Gap of a valence-bond solid of spins 3, 5/2 and 7/2

An infinite chain repeats the sites A, B, C, of spins 3, 5/2, 7/2. H = Σhᵢ has P(9/2) + P(11/2) on AB, P(4) + P(5) + P(6) on BC and 2P(7/2) + 2P(9/2) + 2P(11/2) + 2P(13/2) on CA, where P(J) projects two neighbours on total spin J. Bound the bulk gap Δ.

All bounds are rounded outwards (lower ones down, upper ones up). The percentage width comes from the printed bounds, as does the percentage after “at least”, which is rounded down.

The ground state Ω has n = 2, 3, 4 spin-½ singlets on AB, BC, CA, which caps J at 7/2, 3, 5/2, and is unique by the AKLT argument. With x = Sᵢ·Sᵢ₊₁:
AB: J = 1/2, 3/2, 5/2, 7/2, 9/2, 11/2 has x = −10, −17/2, −6, −5/2, 2, 15/2, so h = −(x + 10)(2x + 17)(x + 6)(2x + 5)(4x − 33)/453600
BC: J = 1, 2, 3, 4, 5, 6 has x = −45/4, −37/4, −25/4, −9/4, 11/4, 35/4, so h = (4x + 45)(4x + 37)(4x + 25)(4x − 21)(4x − 31)/19353600
CA: J = 1/2, 3/2, 5/2, 7/2, 9/2, 11/2, 13/2 has x = −27/2, −12, −19/2, −6, −3/2, 4, 21/2, so h = −(2x + 27)(x + 12)(2x + 19)(2x³ − 29x² + 93x − 126)/680400

Upper bounds. The single mode ΣuᵢSᵢᶻΩ is orthogonal to Ω. Sᵢᶻ raises a bond's total spin J by at most 1, so the bond costs K|uᵢ − uᵢ₊₁|², with K the product of the top J's probability, the mean squared matrix element and the first penalty. Correlations are ⟨SᵢᶻSⱼᶻ⟩ = (Sᵢ+1)(Sⱼ+1)/3 times −n/(n+2) for each bond between.
bond | J: probability | squared element | K | −n/(n+2)
AB | 1/2: 1/5, 3/2: 8/25, 5/2: 54/175, 7/2: 6/35 | 7/2 → 9/2: 55/54 | 11/63 | −1/2
BC | 1: 2/5, 2: 2/5, 3: 1/5 | 3 → 4: 165/112 | 33/112 | −3/5
CA | 1/2: 5/14, 3/2: 3/7, 5/2: 3/14 | 5/2 → 7/2: 44/21 | 44/49 | −2/3
For uᵢ = (−1)ⁱ a cell has energy 9647/1764 and squared norm 115/2, so Δ ≤ 0.0952. Multiplying uᵢ by 2, 6, 1 on A, B, C changes these to 237743/7056 and 10615/24, so Δ ≤ 0.0762. Optimizing a plane wave that alters Ω's matrix-product tensors on 1, 2 sites (35, 211 parameters, 0.1 s) gives Δ ≤ 0.0761, 0.0491 at a phase per cell of π. On 1 site, waves with Sᶻ = 0, 1, 2 give 0.0761, 0.0761, 0.222.

On three sites the penalized spins of the two bonds overlap by 6j symbols. The lowest sectors of h₁ + h₂ with several states in which both bonds can be penalized:
sites | total spin | bond spins | overlaps | least nonzero level
ABC | 3 | 9/2,11/2 × 4,5,6 | [[74√3/231,43√22/924,√910/924], [√195/77,√1430/924,√14/924]] | 0.3752
ABC | 4 | 9/2,11/2 × 4,5,6 | [[6√65/77,109√110/2772,5√70/396], [5√273/231,5√462/924,√6/132]] | (E − 1)(148176E⁴ − 592704E³ + 782712E² − 380016E + 42757) = 0, E = 0.1580
ABC | 5 | 9/2,11/2 × 4,5,6 | [[29√210/924,√385/33,5√10/66], [5√6/22,5√11/66,√14/66]] | (E − 1)(18144E⁴ − 72576E³ + 90828E² − 36504E + 1183) = 0, E = 0.03545
ABC | 6 | 9/2,11/2 × 4,5,6 | [[−√6/132,3√22/22,√210/33], [2√15/11,2√55/33,√21/33]] | (E − 1)(E − 2)(72E² − 144E + 49) = 0, E = (12 − √46)/12
BCA | 1 | 4 × 7/2 | [[√5/7]] | 49E² − 147E + 88 = 0, E = (21 − √89)/14
BCA | 2 | 4,5 × 7/2,9/2 | [[17√15/105,√30/21], [8√10/105,√5/42]] | 14406E⁴ − 86436E³ + 172235E² − 127743E + 27588 = 0, E = 0.3638
BCA | 3 | 4,5,6 × 7/2,9/2,11/2 | [[13√330/462,74√3/231,√195/77], [5√5/21,43√22/924,√1430/924], [√1001/231,√910/924,√14/924]] | 0.06398
BCA | 4 | 4,5,6 × 7/2,9/2,11/2,13/2 | [[−43√30/2310,179√15/1155,17√105/385,√42/66], [47√2145/3465,101√4290/13860,167√30030/180180,√3003/2574], [√1365/99,√2730/396,7√390/5148,√39/2574]] | 0.4847
CAB | 2 | 7/2,9/2 × 9/2,11/2 | [[47√22/462,√(8/693)], [10√11/231,√77/462]] | 6174E⁴ − 37044E³ + 77049E² − 64449E + 18271 = 0, E = 0.6224
CAB | 3 | 7/2,9/2,11/2 × 9/2,11/2 | [[2√110/33,4√286/231], [85/231,5√65/462], [5√65/462,1/77]] | 0.2665
CAB | 4 | 7/2,9/2,11/2,13/2 × 9/2,11/2 | [[38√78/693,4√910/231], [65√39/693,5√455/462], [277√273/18018,√65/143], [√2730/1287,√26/858]] | (E − 2)²(378E² − 1134E + 715)(882E² − 2646E + 143) = 0, E = (63 − √3683)/42
CAB | 5 | 7/2,9/2,11/2,13/2 × 9/2,11/2 | [[−√182/462,2√130/33], [20/33,5√35/66], [31√182/858,2√130/143], [√390/143,√546/858]] | (E − 2)²(E − 3)(126E² − 378E + 169) = 0, E = (63 − √1603)/42
Over all sectors, listed or not, the nonzero levels are at least 0.0354 on ABC; 0.0639 on BCA; 0.055 on CAB. As H² ≥ Σ(hᵢ + hᵢ₊₁)² − Σhᵢ², and h² is at most its largest weight times h, H² ≥ γH holds with γ, set by CA, equal to 0.0639 + 0.055 − 2, which is not positive.

Lower bounds. Let εₘ be the least nonzero level of m consecutive terms with open ends. Terms more than 1 apart commute, so their products are ≥ 0, and ‖h‖ ≤ 2. Squaring the block and adding its translates, as Knabe did, then gives Δ ≥ (mεₘ − 2)/(m − 1), which no length below makes positive. More flexibly, a semidefinite program makes Σᵢⱼhᵢhⱼ/(m − |i − j|) − γΣhᵢ/m + Y⊗1 − 1⊗Y ≥ 0 on the block, where Y acts on the excited states of m − 1 terms, within each total spin. Over all translates Y cancels and only distant products are missing, so H² ≥ γH and Δ ≥ γ.
m | largest matrix | εₘ ≥ | its total spin and sites | unknowns in Y | γ | seconds
2 | 6 | 0.0354 | 5, ABC | 9 | fails (≈ −1.1) | 0.09
3 | 34 | 0.0399 | 3/2, CABC | 252 | fails (≈ −0.13) | 0.6
4 | 198 | 0.0459 | 9/2, ABCAB | 8119 | 0.0210 | 121

What mattered at m = 4. Each version of that inequality is limited by a worst block state (uncertified), whose products at distance 0, 1, … add up to about the best γ, in units of its energy. With Y = 0 it has 11, 34, 40, 15% of its energy on successive terms, whereas Y forces equal shares, on average over where the block starts.
version | % of its energy in the leading parts of h | products by distance | γ
Y = 0 | BC(4): 29, AB(9/2): 27, CA(7/2): 18, BC(5): 10, the rest: 16 | 1.261, −1.724, 0.188, 0.004 | none
no products beyond distance 1 | AB(9/2): 24, BC(4): 23, CA(7/2): 18, BC(5): 13, the rest: 22 | 1.308, −1.706 | none
full | BC(4): 31, AB(9/2): 30, CA(7/2): 18, BC(5): 9, the rest: 12 | 1.2376, −1.4404, 0.2162, 0.0077 | 0.0210

So 0.0210 ≤ Δ ≤ 0.0491, a width of 57% of the upper bound. The bound from the best explicit u above is too high by at least 55%.